Free energy of the four-state Potts antiferromagnet on the close-packed triangular bilayer with two types of bond

The infinite close-packed triangular bilayer has sites A and B in each cell (x,y). With a bare letter meaning cell 0, the bonds of type 1 are the translates of A–A(1,0), A–A(0,1), A–A(1,−1), A–B, A–B(−1,0) and A–B(0,−1); those of type 2 are the translates of B–B(1,0), B–B(0,1) and B–B(1,−1). Each site has one of the colours a, b, c, d, and δᵢⱼ is 1 for equal colours and 0 otherwise. The Boltzmann weight has a factor (3/5)^δᵢⱼ for each bond of type 1 and (1/2)^δᵢⱼ for each bond of type 2. Z sums these weights on a box of N sites with free boundaries. Bound p = lim (ln Z)/N, which is −βf per site.

Bounds are rounded outwards (lower ones down, upper ones up). Gaps and percentages come from the printed numbers.

The best product state found is uniform. By Gibbs–Bogoliubov, p is at least any state's entropy plus its mean log weight, here ln 4 + (3/4) ln(3/5) + (3/8) ln(1/2), so p ≥ 0.7432.

Order the sites by y, then x, then letter, and write the weight as a product of one factor W per site, which depends on that site and on a few earlier ones, its shield. Summing over the last site turns its W into a number R(shield), and so on backwards, so each site multiplies Z by between min R and max R. Moving a positive factor from some sites in one W to their translates in another leaves p unchanged, and can make R more even. Each site is numbered 0, and its shield 1, 2, … is the first k of its list, but always includes those before the semicolon, with which it interacts.
A: B(−1,0), A(−1,0), A(1,−1), B(0,−1), A(0,−1); B(1,−1), A(2,−1), B(2,−1)
B: A, B(−1,0), B(1,−1), B(0,−1); B(2,−1), A(2,−1), A(1,−1), B(3,−1)
Shield states are listed up to permuting the colours.

With nothing moved, only the sites that interact with site 0 matter.
A: W = (3/5)^(δ₀₁ + δ₀₂ + δ₀₃ + δ₀₄ + δ₀₅). The 51 sums run from R(aabcd) = 0.360 + 3×0.600 = 2.160 to R(aaaaa) = 0.078 + 3 = 3.078.
B: W = (3/5)^δ₀₁ · (1/2)^(δ₀₂ + δ₀₃ + δ₀₄), so R(aaaa) = 3/40 + 3 = 123/40, R(aaab) = R(aaba) = R(abaa) = 53/20, R(aabb) = R(abab) = R(abba) = 51/20, R(aabc) = R(abac) = R(abca) = 23/10, R(abbb) = 109/40, R(abbc) = R(abcb) = R(abcc) = 47/20, R(abcd) = 3/5 + 3×1/2 = 21/10.
Hence, rounding outwards, 2.160 × 21/10 ≤ e^(2p) ≤ 3.078 × 123/40, and 0.756 ≤ p ≤ 1.124.

At k = 4, move factors from 2,5 of A to 0,3 of A; 3,4 of A to 0,1 of A; 3,5 of A to 0,2 of A; 1,2 of B to 0,1 of A; 1,4 of B to 0,4 of A and 2,4 of B to 0,3 of B.
A: W = (3/5)^(δ₀₁ + δ₀₂ + δ₀₃ + δ₀₄ + δ₀₅) · (16/15)^(δ₀₂ + δ₀₃ − δ₂₅ − δ₃₅) · (18/17)^(δ₀₁ − δ₃₄) · (14/13)^(δ₀₁ + δ₀₄). The 51 sums run from R(abccb) = 0.606 + 0.340 + 0.366 + 0.885 = 2.197 to R(abbaa) = 0.265 + 0.410 + 2 = 2.675.
B: W = (3/5)^δ₀₁ · (1/2)^(δ₀₂ + δ₀₃ + δ₀₄) · (13/14)^(δ₁₂ + δ₁₄) · (10/9)^(δ₀₃ − δ₂₄), so R(aaaa) = 2.393, R(aaab) = R(abaa) = 0.1548 + 0.4643 + 2×0.9286 ≈ 2.476, R(aaba) = 0.1164 + 0.4311 + 2×0.7760 ≈ 2.100, R(aabb) = R(abba) = 2.394, R(aabc) = R(abca) = 2.187, R(abab) = 2.325, R(abac) = 2.333, R(abbb) = 2.465, R(abbc) = R(abcc) = 2.378, R(abcb) = 2.165, R(abcd) = 2.156.
Hence, rounding outwards, 2.197 × 2.099 ≤ e^(2p) ≤ 2.675 × 2.477, and 0.764 ≤ p ≤ 0.946.

Next, arbitrary moved factors are optimized for each side separately, the lower one by a local search. The upper bound is then the Markov entropy decomposition, which replaces the entropy per site by that of a site given its shield. Gaps are relative to Δ = p − 0.7432, the gain over uniformly random states, which is 0.105 at the midpoint of the best bounds.
k | shield states | p ≥ | p ≤ | gap/Δ | time
4 | 66 | 0.807 | 0.899 | 88% | 0.08 s
5 | 102 | 0.812 | 0.892 | 76% | 0.09 s
6 | 374 | 0.827 | 0.880 | 50% | 0.1 s
7 | 1,430 | 0.839 | 0.857 | 17% | 0.7 s
8 | 5,590 | 0.842 | 0.855 | 12% | 9 s

Adding A(2,−1) for A and A(1,−1) for B at k = 7 divides the gap by 2.9, while adding B(2,−1) for B at k = 5 removes 13% of it. The Bethe approximation, 0.8699, lies 14% of Δ above the best upper bound. At k = 6, the upper bound is 1.124 with nothing moved, no better with one-site factors, 0.884 with pairs and 0.880 with triples, as with all factors.

The local distribution that attains the k = 8 upper bound has, uncertified, ⟨δᵢⱼ⟩ = 0.179 on type 1 and ⟨δᵢⱼ⟩ = 0.159 on type 2, against 0.250 and 0.250 in the product state. With the weight (1/2)^(δᵢⱼ) changed to w^(δᵢⱼ), w = 3/8 gives p ≤ 0.793 and w = 2/3 gives p ≤ 0.931. As p is convex in ln w, with slope (3/2)⟨δᵢⱼ⟩ on type 2, chords to p ≥ 0.842 prove 0.113 ≤ ⟨δᵢⱼ⟩ ≤ 0.207, averaged over bonds of type 2.